Freezing one spin at a time: a lower bound for a 12-site piece of the triangular lattice in the Hubbard model

The sites, with one orbital each, lie on a triangular grid:

 1   2           3   4
   5   6   7   8   9
        10  11
          12

The 19 nearest-neighbour bonds are 1–2, 3–4, 5–6–7–8–9, 10–11–12, 1–5, 2–5, 2–6, 3–8, 3–9, 4–9, 6–10, 7–10, 7–11, 8–11 and 10–12. The Hamiltonian is H = −t Σ hᵢⱼ + U Σ nᵢ↑nᵢ↓, where hᵢⱼ = Σσ (c†ᵢσ cⱼσ + h.c.) hops along a bond. Here t = −1 and U = 4, so energies are in units of |t|.

We bound E₀, the lowest energy of this finite lattice model with eight electrons, from below using only 12×12 matrices.

Bounds are rounded outwards (lower ones down, upper ones up, after a tiny safety margin that can shift even round values), unless marked “about”. Gaps and percentages come from the printed numbers.

The one-electron levels are −2 (twice), −1.537, −1 (three times), −0.657, 0.382, 0.518, 2.194, 2.618 and 3.482, so eight free electrons leave an open shell, with two in the three orbitals at −1. Minimizing the one-body part and the interaction separately gives about −13.07. From above, the best determinant found, with Sᶻ = 1, gives −9.569 and a Lanczos vector of spin 0 over 245,025 determinants gives E₀ ≤ −10.348, a correlation energy of 0.779.

Every multiplet has a state with four electrons of each spin. Write H = H↑ + H↓, where H↑ has the up spins' one-body terms and half of the interaction. The down electrons don't move in H↑ (a Falicov–Kimball model), so its minimum is found by freezing them on four sites, raising those by 2, and filling the lowest four levels. H↓ has the same minimum. There are 495 patterns, in 147 symmetry classes, and all were bounded in interval arithmetic in <0.01 s. These are the lowest eight and the highest two. A bond is cut if just one of its ends holds a frozen electron.

frozen on | equivalent patterns | bonds cut | moving electrons there | energy ≥
{1, 2, 4, 5} | 2 | 4 | 0.09 | −6.1359
{1, 2, 3, 5} | 4 | 5 | 0.09 | −6.0115
{1, 2, 3, 4} | 4 | 6 | 0.14 | −5.8938
{1, 2, 5, 12} | 2 | 4 | 0.13 | −5.8931
{1, 2, 4, 12} | 4 | 7 | 0.16 | −5.8713
{3, 4, 9, 10} | 2 | 6 | 0.16 | −5.8314
{1, 2, 3, 12} | 8 | 8 | 0.16 | −5.7932
{1, 2, 4, 10} | 4 | 9 | 0.18 | −5.7872
{4, 6, 8, 10} | 2 | 12 | not unique | −4.8285
{6, 8, 10, 11} | 1 | 10 | not unique | −4.7054

With {1, 2, 4, 5} frozen, the filled levels are −1.910, −1.739, −1.487 and −1, and the next is −0.357. Before rounding, the filled levels add up to the table's first energy, so E₀ ≥ 2×(−6.1359) = −12.2718. That closes 29% of the distance from −13.07 to the upper bound and leaves 247% of the correlation energy.

Nothing yet makes the frozen and the moving electrons share one density, as the two spins do at Sᶻ = 0 in any multiplet. Adding Σ wᵢ(nᵢ↑ − nᵢ↓) to H↑ and subtracting it from H↓ leaves H unchanged, and keeps the halves mirror images. A moving electron now pays wᵢ and a frozen one −wᵢ. The table gives mean densities per spin and site for the pattern above, each rounded on its own, and tuned values of w, with w₁ = 0.

equivalent sites | frozen | moving | trial state | w
1, 4 | 1 | 0.02 | 0.25 | 0
2, 3, 5, 9 | 1/2 | 0.31 | 0.37 | 0.11
6, 8 | 0 | 0.47 | 0.34 | 0.31
7 | 0 | 0.47 | 0.37 | 0.19
10, 11 | 0 | 0.48 | 0.33 | 0.24
12 | 0 | 0.37 | 0.32 | 0.01

lowest patterns now | bonds cut | filled levels' sum ≥ | Σw over the pattern | energy ≥
{2, 3, 6, 8} | 10 | −4.7867 | 0.84 | −5.6267
{2, 6, 8, 10} | 11 | −4.6551 | 0.97 | −5.6251
{1, 2, 3, 5} | 5 | −5.2941 | 0.33 | −5.6241
{1, 2, 5, 6} | 2 | −5.0917 | 0.53 | −5.6217
{2, 6, 7, 10} | 7 | −4.7716 | 0.85 | −5.6216
{3, 6, 8, 10} | 11 | −4.6496 | 0.97 | −5.6196

So E₀ ≥ 2×(−5.6267) = −11.2534, and the gap shrinks by 53%, to 116% of the correlation energy. For other U and electron numbers N the same steps give:

U | N | a lowest pattern at w = 0 | bonds cut | E₀ ≥ | with tuned w | E₀ ≤ (determinant)
−4 | 8 | {3, 7, 9, 10} | 10 | −23.343 | −23.181 | −21.349
0.5 | 8 | {1, 2, 4, 5} | 4 | −12.881 | −12.579 | −12.478
2 | 8 | {1, 2, 4, 5} | 4 | −12.516 | −11.703 | −10.859
8 | 8 | {1, 2, 4, 5} | 4 | −12.056 | −11.004 | −8.905
16 | 8 | {1, 2, 4, 5} | 4 | −11.900 | −10.887 | −8.812
4 | 2 | {1} | 2 | −4.001 | −4.001 | −3.999
4 | 4 | {2, 12} | 5 | −7.833 | −7.304 | −6.680
4 | 6 | {1, 2, 3} | 6 | −10.565 | −9.549 | −8.641
4 | 10 | {1, 2, 4, 5, 12} | 6 | −12.074 | −11.472 | −8.898
4 | 12 | {1, 4, 6, 7, 8, 12} | 14 | −10.225 | −9.262 | −6.643
4 | 14 | {1, 4, 6, 8, 10, 11, 12} | 12 | −5.297 | −4.626 | −2.209